Seven quantum particles joined as a network of 10 bonds: bounds from springs

Seven distinguishable particles of mass 1 move in the three-dimensional continuum at zero total momentum. They are bonded along 12, 15, 16, 23, 26, 34, 36, 45, 47, 67, and H = Σpᵢ²/2mᵢ + Σ_bonds v(r), with ħ = 1. Bound the ground-state energy E for v = ln r and v = r.

Bounds are rounded outwards (lower ones down, upper ones up), and the constants in their formulas in the safe direction. Percentages come from the printed numbers.

If the kinetic energy is at least Σap², with each p conjugate to its bond, then E is at least the sum of the lowest levels e(a) of ap² + v. The naive split divides each particle's 1/2m equally among its bonds. Any springs kr²/2 on the bonds give a split that wastes nothing: if their ground state has ⟨r²⟩ = (3/2)D on a bond, then a = kD²/2 and p = Σₗ⟨rₗ·r⟩pₗ/⟨r²⟩ (optimized Hall–Post). In the tables D, a and e are rounded down in turn, and sums count each bond of a row. For k = 1 the normal modes' z = ω² solve (z² − 6z + 7)²(z² − 8z + 14) = 0, and are 1.59, 1.59, 2.59, 4.41, 4.41, 5.41, so Σω = ΣD ≈ 10.66.
bonds | naive a | D | a
12 | 1/6 + 1/6 = 1/3 | 1.039675 | 0.540462
15 | 1/6 + 1/4 = 5/12 | 1.152155 | 0.663730
16 | 1/6 + 1/8 = 7/24 | 1.000017 | 0.500017
23 | 1/6 + 1/6 = 1/3 | 1.034243 | 0.534829
26 | 1/6 + 1/8 = 7/24 | 0.966322 | 0.466889
34 | 1/6 + 1/6 = 1/3 | 1.078802 | 0.581906
36 | 1/6 + 1/8 = 7/24 | 0.983721 | 0.483853
45 | 1/6 + 1/4 = 5/12 | 1.152155 | 0.663730
47 | 1/6 + 1/4 = 5/12 | 1.135859 | 0.645087
67 | 1/8 + 1/4 = 3/8 | 1.112497 | 0.618824

For v = ln r, scaling gives e(a) ≥ 1.04433 + (ln a)/2. The best springs obey k ∝ 1/D, solved by iteration (0.06 s) and rounded.
bond | naive e | e at k = 1 | tuned k | D | a | e
12 | 0.4950 | 0.73666 | 0.91 | 1.08693 | 0.53754 | 0.73395
15 | 0.6065 | 0.83939 | 0.76 | 1.30231 | 0.64448 | 0.82467
16 | 0.4282 | 0.69777 | 0.95 | 1.04241 | 0.51614 | 0.71364
23 | 0.4950 | 0.73142 | 0.92 | 1.07463 | 0.53122 | 0.72804
26 | 0.4282 | 0.66349 | 1 | 0.98736 | 0.48743 | 0.68502
34 | 0.4950 | 0.77360 | 0.84 | 1.17696 | 0.58179 | 0.77350
36 | 0.4282 | 0.68134 | 0.97 | 1.01842 | 0.50303 | 0.70077
45 | 0.6065 | 0.83939 | 0.75 | 1.31476 | 0.64822 | 0.82756
47 | 0.6065 | 0.82514 | 0.77 | 1.28099 | 0.63176 | 0.81470
67 | 0.5539 | 0.80436 | 0.8 | 1.23152 | 0.60665 | 0.79442
Summing over bonds gives E ≥ 5.1430 (naive), 7.59256 (k = 1) and 7.59627 (tuned k). Parabolas α + 0.455 kr²/2 that touch v lie above it, so envelope theory gives Σα + (3/2)Σω ≤ −0.3224 + 14.8191 × √0.455, and E ≤ 9.6737. A Gaussian with variances sD has ⟨H⟩ ≤ 3.7048/s + 5 ln s + 4.3278, so E ≤ 7.8288 at s = 0.741. Write it as exp(−ρ²/4s). Any function of this hyperradius ρ sees at most −0.82329∇² + 10 ln ρ − 9.8411 in 18 dimensions, the operator that reproduces those terms, so E ≤ 7.7828.
Thus 7.59627 ≤ E ≤ 7.7828. Relative to ⟨T⟩ = 5, the three splits fall short by 53%, 3.8% and 3.7%, and the envelope misses by 38%. Tuning the springs closes 2% of the gap left at k = 1.

For v = r, scaling gives e(a) ≥ 2.3381 a^(1/3). The best springs obey k ∝ 1/√D, solved by iteration (0.06 s) and rounded.
bond | naive e | e at k = 1 | tuned k | D | a | e
12 | 1.621 | 1.90451 | 0.96 | 1.059455 | 0.538773 | 1.90253
15 | 1.746 | 2.03951 | 0.9 | 1.207506 | 0.656131 | 2.03170
16 | 1.550 | 1.85577 | 0.98 | 1.016720 | 0.506522 | 1.86378
23 | 1.621 | 1.89787 | 0.96 | 1.052426 | 0.531648 | 1.89410
26 | 1.550 | 1.81384 | 1 | 0.975272 | 0.475577 | 1.82503
34 | 1.621 | 1.95200 | 0.93 | 1.117003 | 0.580178 | 1.95006
36 | 1.550 | 1.83555 | 0.99 | 0.997535 | 0.492562 | 1.84650
45 | 1.746 | 2.03951 | 0.9 | 1.210144 | 0.659001 | 2.03465
47 | 1.746 | 2.02023 | 0.91 | 1.187135 | 0.641226 | 2.01619
67 | 1.686 | 1.99244 | 0.92 | 1.155399 | 0.614075 | 1.98733
Summing over bonds gives E ≥ 16.437 (naive), 19.35123 (k = 1) and 19.35187 (tuned k). Parabolas α + 0.776 kr²/2 that touch v lie above it, so envelope theory gives Σα + (3/2)Σω ≤ 6.829 + 15.517 × √0.776, and E ≤ 20.499. A Gaussian with variances sD has ⟨H⟩ ≤ 3.8793/s + 16.708 √s, so E ≤ 19.408 at s = 0.6. Functions of its hyperradius see at most −0.86207∇² + 3.9932 ρ in 18 dimensions, so E ≤ 19.396.
Thus 19.35187 ≤ E ≤ 19.396. Relative to the best upper bound, the three splits fall short by 15%, 0.23% and 0.23%, and the envelope misses by 5.7%. Tuning the springs closes 1% of the gap left at k = 1.